Density-matrix bounds for triplet isocyanonitrene (CNN) as N1–N2–C bends, (6e, 6o)

The model geometry, chosen for the triplet, is linear, with these bond lengths in Å: N1–N2 1.20; C–N2 1.23. From there the angle N1–N2–C is set to θ = 90°, 105°, 120°, 135°, 150°, 165° and 180°. At each point H is the Coulomb Hamiltonian of 6 electrons in the 6 natural orbitals of a ³A″ CASSCF/cc-pVDZ solution, with 7 inner orbitals (7 a′) kept full. This finite model is defined by its integrals in double precision, and its lower bounds say nothing about the continuum.

Orbitals at 165° (Cs labels; main atomic weights):
1 (a″): π(N1–N2, C–N2); N2 2p 63%, N1 2p 21%
2 (a′): in-plane π(N1–N2, C–N2); N2 2p 63%, N1 2p 20%
3 (a″): mixed π; N1 2p 62%, C 2p 34%
4 (a′): mixed; N1 2p 63%, C 2p 33%
5 (a′): in-plane π*(N1–N2, C–N2); C 2p 49%, N2 2p 33%
6 (a″): π*(N1–N2, C–N2); C 2p 48%, N2 2p 34%

E(θ) is H's lowest triplet eigenvalue, in millihartree (mEh) from −146.624 hartree. The correlation energy will mean its depth below Φ, the high-spin determinant of these orbitals with most weight in that state. How do the lower bounds hold up along this path, and what do they prove about its shape?

Energy bounds are rounded outwards (lower ones down, upper ones up). The gaps and percentages that follow come from the printed numbers.

⟨H⟩ is linear in the one- and two-electron density matrices (the moments), so its minimum under conditions that every state obeys is a lower bound, here certified in interval arithmetic. The minimizing moments are called the optimum. With annihilators a, occupations n = a†a and their total N, ⟨B†B⟩ ≥ 0 for any linear combination B of monomials aa (D), a†a† (Q) or a†a (G). For aaa (T1) or a†aa (T2), the three-electron terms cancel in ⟨B†B + BB†⟩ ≥ 0. With S_z = S = 1, the sum rules are ⟨X(N↑ − 4)⟩ = ⟨X(N↓ − 2)⟩ = ⟨XS₊⟩ = 0 for X = 1 or a†a.

Full CI gives the trial state Ψ (³A″), which is numerically exact, so the gaps below are the lower bounds' own slack.
θ | natural occupations | weight of Φ | correlation energy | E ≤
90° | 1.96 1.94 1.00 1.00 0.07 0.03 | 0.93 | 73.7 | −3.770
105° | 1.96 1.93 1.00 1.00 0.07 0.03 | 0.93 | 76.3 | −27.319
120° | 1.96 1.94 1.00 0.99 0.07 0.04 | 0.93 | 82.2 | −52.885
135° | 1.94 1.94 1.00 1.00 0.07 0.06 | 0.91 | 94.4 | −77.439
150° | 1.94 1.94 1.00 1.00 0.07 0.07 | 0.91 | 100 | −94.058
165° | 1.94 1.94 1.00 1.00 0.07 0.06 | 0.91 | 103 | −102.884
180° | 1.94 1.94 1.00 1.00 0.06 0.06 | 0.91 | 103 | −105.602

Lower bounds, with each gap as a share of the correlation energy:
θ | DQ | DQG | DQG+T1 | DQG+T1+T2
90° | −174.6 (232%) | −8.10 (5.9%) | −5.454 (2.3%) | −4.066 (0.40%)
105° | −192.1 (216%) | −32.17 (6.4%) | −28.875 (2.0%) | −27.606 (0.38%)
120° | −252.3 (243%) | −57.85 (6.0%) | −54.795 (2.3%) | −53.248 (0.44%)
135° | −320 (257%) | −83.80 (6.7%) | −80.22 (2.9%) | −78.072 (0.67%)
150° | −348 (254%) | −100.63 (6.6%) | −97.08 (3.0%) | −94.791 (0.73%)
165° | −361 (251%) | −109.41 (6.3%) | −105.98 (3.0%) | −103.641 (0.73%)
180° | −364 (251%) | −112.08 (6.3%) | −108.71 (3.0%) | −106.362 (0.74%)
mean seconds | 0.09 | 0.2 | 0.3 | 2.0

Next is the DQG optimum, uncertified. An eigenvalue is the least value of a condition's mean square over B with coefficients of norm 1 (– if above −10⁻⁵).
θ | DQG gap | largest difference from Ψ's occupations | T1 eigenvalue | T2 eigenvalue | gap closed by T1
90° | 4.33 | 0.0070 | −0.0044 | −0.0069 | 61%
105° | 4.851 | 0.0071 | −0.0037 | −0.0069 | 68%
120° | 4.965 | 0.0093 | −0.0053 | −0.0078 | 62%
135° | 6.361 | 0.010 | −0.0074 | −0.0092 | 56%
150° | 6.572 | 0.0097 | −0.0070 | −0.0093 | 54%
165° | 6.526 | 0.0093 | −0.0063 | −0.0088 | 53%
180° | 6.478 | 0.0091 | −0.0060 | −0.0085 | 52%

At 90°, Ψ has the leading weights |221100⟩ 0.929, |211110⟩ 0.018, |201120⟩ 0.011 (digits are occupations of that point's natural orbitals, in order). The DQG optimum violates T2, for example on orbitals 1 [in-plane π(N1–N2, C–N2)], 2 [π(N1–N2, C–N2)], 3 [in-plane π*(N1–N2)], 4 [mixed π] and 5 [π*(N1–N2, C–N2)]. Take B₁ = a†₃↓a₅↑a₄↓, B₂ = a†₁↓a₄↓a₂↑ and B₃ = a†₁↓a₄↓a₄↑ (braces are anticommutators).
rounded mean of | Ψ | DQG
{B₁†, B₁} = (1−n₃↓)n₄↓n₅↑ + n₃↓(1−n₄↓)(1−n₅↑) = n₃↓ − n₃↓n₄↓ − n₃↓n₅↑ + n₄↓n₅↑ | 0.0214 | 0.0229
{B₂†, B₂} = (1−n₁↓)n₂↑n₄↓ + n₁↓(1−n₂↑)(1−n₄↓) | 0.0167 | 0.0176
{B₃†, B₃} = (1−n₁↓)n₄↑n₄↓ + n₁↓(1−n₄↑)(1−n₄↓) | 0.0068 | 0.0025
{B₁†, B₂} = −[n₄↓ + (1−n₄↓)]a†₁↓a†₅↑a₃↓a₂↑ = −a†₁↓a†₅↑a₃↓a₂↑ | 0.0057 | 0.0072
{B₁†, B₃} = [n₄↓ + (1−n₄↓)]a†₁↓a†₅↑a₄↑a₃↓ = a†₁↓a†₅↑a₄↑a₃↓ | 0.0041 | 0.0050
{B₂†, B₃} = [(1−n₁↓)n₄↓ − n₁↓(1−n₄↓)]a†₂↑a₄↑ = −(n₁↓ − n₄↓)a†₂↑a₄↑ | −0.0059 | −0.0065
For B = B₁ − B₂ − 2B₃, the last column gives ⟨B†B + BB†⟩ = 0.0229 + 0.0176 + 4×0.0025 − 2×0.0072 − 4×0.0050 − 4×0.0065 = −0.0099, against 0.0139 in Ψ. Alone, this 3×3 block, the better of two tried, gives E ≥ −8.07, closing 0.7% of the gap.

At 150°, where the DQG gap is largest in mEh, Ψ has the leading weights |221100⟩ 0.907, |211101⟩ 0.022, |121110⟩ 0.019. The DQG optimum violates T1, for example on orbitals 3 [mixed π], 4 [mixed], 5 [in-plane π*(N1–N2, C–N2)] and 6 [π*(N1–N2, C–N2)]. Take B₁ = a₆↑a₄↑a₃↓, B₂ = a₅↑a₃↓a₃↑ and B₃ = a₅↑a₄↓a₄↑.
rounded mean of | Ψ | DQG
{B₁†, B₁} = n₃↓n₄↑n₆↑ + (1−n₃↓)(1−n₄↑)(1−n₆↑) = 1 − n₃↓ − n₄↑ − n₆↑ + n₃↓n₄↑ + n₃↓n₆↑ + n₄↑n₆↑ | 0.0248 | 0.0279
{B₂†, B₂} = n₃↑n₃↓n₅↑ + (1−n₃↑)(1−n₃↓)(1−n₅↑) | 0.0111 | 0.0138
{B₃†, B₃} = n₄↑n₄↓n₅↑ + (1−n₄↑)(1−n₄↓)(1−n₅↑) | 0.0007 | 0.0012
{B₁†, B₂} = −[n₃↓ + (1−n₃↓)]a†₄↑a†₆↑a₅↑a₃↑ = −a†₄↑a†₆↑a₅↑a₃↑ | 0.0163 | 0.0198
{B₁†, B₃} = −[n₄↑ + (1−n₄↑)]a†₃↓a†₆↑a₅↑a₄↓ = −a†₃↓a†₆↑a₅↑a₄↓ | −0.0029 | −0.0041
{B₂†, B₃} = [n₅↑ + (1−n₅↑)]a†₃↑a†₃↓a₄↓a₄↑ = a†₃↑a†₃↓a₄↓a₄↑ | −0.0019 | −0.0045
For B = B₁ − 2B₂ − 2B₃, the last column gives ⟨B†B + BB†⟩ = 0.0279 + 4×0.0138 + 4×0.0012 − 4×0.0198 + 4×0.0041 − 8×0.0045 = −0.0109, against 0.0032 in Ψ. Alone, this 3×3 block gives E ≥ −100.61, closing 0.3% of the gap.

That optimum also violates T2, for example on orbitals 1 [in-plane π(N1–N2, C–N2)], 3 [mixed π], 4 [mixed] and 6 [π*(N1–N2, C–N2)]. Take B₁ = a†₄↓a₆↑a₃↓, B₂ = a†₁↓a₄↓a₄↑ and B₃ = a†₁↓a₃↓a₃↑, with {B₁†, B₂} = 0.
rounded mean of | Ψ | DQG
{B₁†, B₁} = n₃↓(1−n₄↓)n₆↑ + (1−n₃↓)n₄↓(1−n₆↑) = n₄↓ − n₃↓n₄↓ + n₃↓n₆↑ − n₄↓n₆↑ | 0.0247 | 0.0277
{B₂†, B₂} = (1−n₁↓)n₄↑n₄↓ + n₁↓(1−n₄↑)(1−n₄↓) | 0.0172 | 0.0201
{B₃†, B₃} = (1−n₁↓)n₃↑n₃↓ + n₁↓(1−n₃↑)(1−n₃↓) | 0.0071 | 0.0061
{B₁†, B₃} = −[n₃↓ + (1−n₃↓)]a†₁↓a†₆↑a₄↓a₃↑ = −a†₁↓a†₆↑a₄↓a₃↑ | 0.0101 | 0.0131
{B₂†, B₃} = [(1−n₁↓) + n₁↓]a†₄↑a†₄↓a₃↓a₃↑ = a†₄↑a†₄↓a₃↓a₃↑ | −0.0019 | −0.0045
For B = 2B₁ − B₂ − 4B₃, the last column gives ⟨B†B + BB†⟩ = 4×0.0277 + 0.0201 + 16×0.0061 − 16×0.0131 − 8×0.0045 = −0.0171, against 0.0528 in Ψ. Alone, this 3×3 block gains next to nothing.

At 165°, Ψ has the leading weights |221100⟩ 0.907, |121101⟩ 0.021, |211110⟩ 0.021. The DQG optimum violates T1, for example on orbitals 1 [π(N1–N2, C–N2)], 2 [in-plane π(N1–N2, C–N2)], 3 [mixed π], 4 [mixed], 5 [in-plane π*(N1–N2, C–N2)] and 6 [π*(N1–N2, C–N2)]. Take B₁ = a₆↑a₅↓a₅↑, B₂ = a₅↑a₄↓a₃↑, B₃ = a₅↓a₅↑a₁↑ and B₄ = a₆↑a₅↑a₂↓.
rounded mean of | Ψ | DQG
{B₁†, B₁} = n₅↑n₅↓n₆↑ + (1−n₅↑)(1−n₅↓)(1−n₆↑) = 1 − n₅↑ − n₅↓ − n₆↑ + n₅↑n₅↓ + n₅↑n₆↑ + n₅↓n₆↑ | 0.9136 | 0.9086
{B₂†, B₂} = n₃↑n₄↓n₅↑ + (1−n₃↑)(1−n₄↓)(1−n₅↑) | 0.0253 | 0.0285
{B₃†, B₃} = n₁↑n₅↑n₅↓ + (1−n₁↑)(1−n₅↑)(1−n₅↓) | 0.0225 | 0.0265
{B₄†, B₄} = n₂↓n₅↑n₆↑ + (1−n₂↓)(1−n₅↑)(1−n₆↑) | 0.0137 | 0.0108
{B₁†, B₂} = [n₅↑ + (1−n₅↑)]a†₅↓a†₆↑a₄↓a₃↑ = a†₅↓a†₆↑a₄↓a₃↑ | −0.0011 | −0.0037
{B₁†, B₃} = [n₅↑n₅↓ − (1−n₅↑)(1−n₅↓)]a†₆↑a₁↑ = −(1 − n₅↑ − n₅↓)a†₆↑a₁↑ | 0.0713 | 0.0726
{B₁†, B₄} = −[n₅↑n₆↑ − (1−n₅↑)(1−n₆↑)]a†₅↓a₂↓ = (1 − n₅↑ − n₆↑)a†₅↓a₂↓ | −0.0573 | −0.0578
{B₂†, B₃} = −[n₅↑ + (1−n₅↑)]a†₃↑a†₄↓a₅↓a₁↑ = −a†₃↑a†₄↓a₅↓a₁↑ | −0.0002 | 0.0010
{B₂†, B₄} = −[n₅↑ + (1−n₅↑)]a†₃↑a†₄↓a₆↑a₂↓ = −a†₃↑a†₄↓a₆↑a₂↓ | −0.0108 | −0.0135
{B₃†, B₄} = [n₅↑ + (1−n₅↑)]a†₁↑a†₅↓a₆↑a₂↓ = a†₁↑a†₅↓a₆↑a₂↓ | 0.0022 | 0.0028
For B = B₁ + 4B₂ − 3B₃ + 8B₄, the last column gives ⟨B†B + BB†⟩ = 0.9086 + 16×0.0285 + 9×0.0265 + 64×0.0108 − 8×0.0037 − 6×0.0726 − 16×0.0578 − 24×0.0010 − 64×0.0135 − 48×0.0028 = −0.1181, against 0.2523 in Ψ. Alone, this 4×4 block gives E ≥ −109.38, closing 0.5% of the gap.

That optimum also violates T2, for example on orbitals 2 [in-plane π(N1–N2, C–N2)], 3 [mixed π], 4 [mixed] and 6 [π*(N1–N2, C–N2)]. Take B₁ = a†₄↓a₆↑a₃↓, B₂ = a†₂↓a₄↓a₄↑ and B₃ = a†₂↓a₃↓a₃↑, with {B₁†, B₂} = 0.
rounded mean of | Ψ | DQG
{B₁†, B₁} = n₃↓(1−n₄↓)n₆↑ + (1−n₃↓)n₄↓(1−n₆↑) = n₄↓ − n₃↓n₄↓ + n₃↓n₆↑ − n₄↓n₆↑ | 0.02569 | 0.02886
{B₂†, B₂} = (1−n₂↓)n₄↑n₄↓ + n₂↓(1−n₄↑)(1−n₄↓) | 0.01805 | 0.02126
{B₃†, B₃} = (1−n₂↓)n₃↑n₃↓ + n₂↓(1−n₃↑)(1−n₃↓) | 0.00738 | 0.00673
{B₁†, B₃} = −[n₃↓ + (1−n₃↓)]a†₂↓a†₆↑a₄↓a₃↑ = −a†₂↓a†₆↑a₄↓a₃↑ | −0.01083 | −0.01352
{B₂†, B₃} = [(1−n₂↓) + n₂↓]a†₄↑a†₄↓a₃↓a₃↑ = a†₄↑a†₄↓a₃↓a₃↑ | −0.00200 | −0.00431
For B = 2B₁ + B₂ + 4B₃, the last column gives ⟨B†B + BB†⟩ = 4×0.02886 + 0.02126 + 16×0.00673 − 16×0.01352 − 8×0.00431 = −0.00642, against 0.04961 in Ψ. Alone, this 3×3 block gains next to nothing.

One point's lower bound and another's upper bound enclose E(90°) − E(180°), which the trial energies put at 101.832.
conditions | at least | at most | width over that
DQG | −8.10 − (−105.602) = 97.502 | −3.770 − (−112.08) = 108.31 | 11%
DQG+T1 | −5.454 − (−105.602) = 100.148 | −3.770 − (−108.71) = 104.94 | 4.7%
DQG+T1+T2 | −4.066 − (−105.602) = 101.536 | −3.770 − (−106.362) = 102.592 | 1.0%
DQG+T1+T2 proves that 180° is the lowest of these points in this orbital space, whereas DQG+T1 cannot rule out 165°.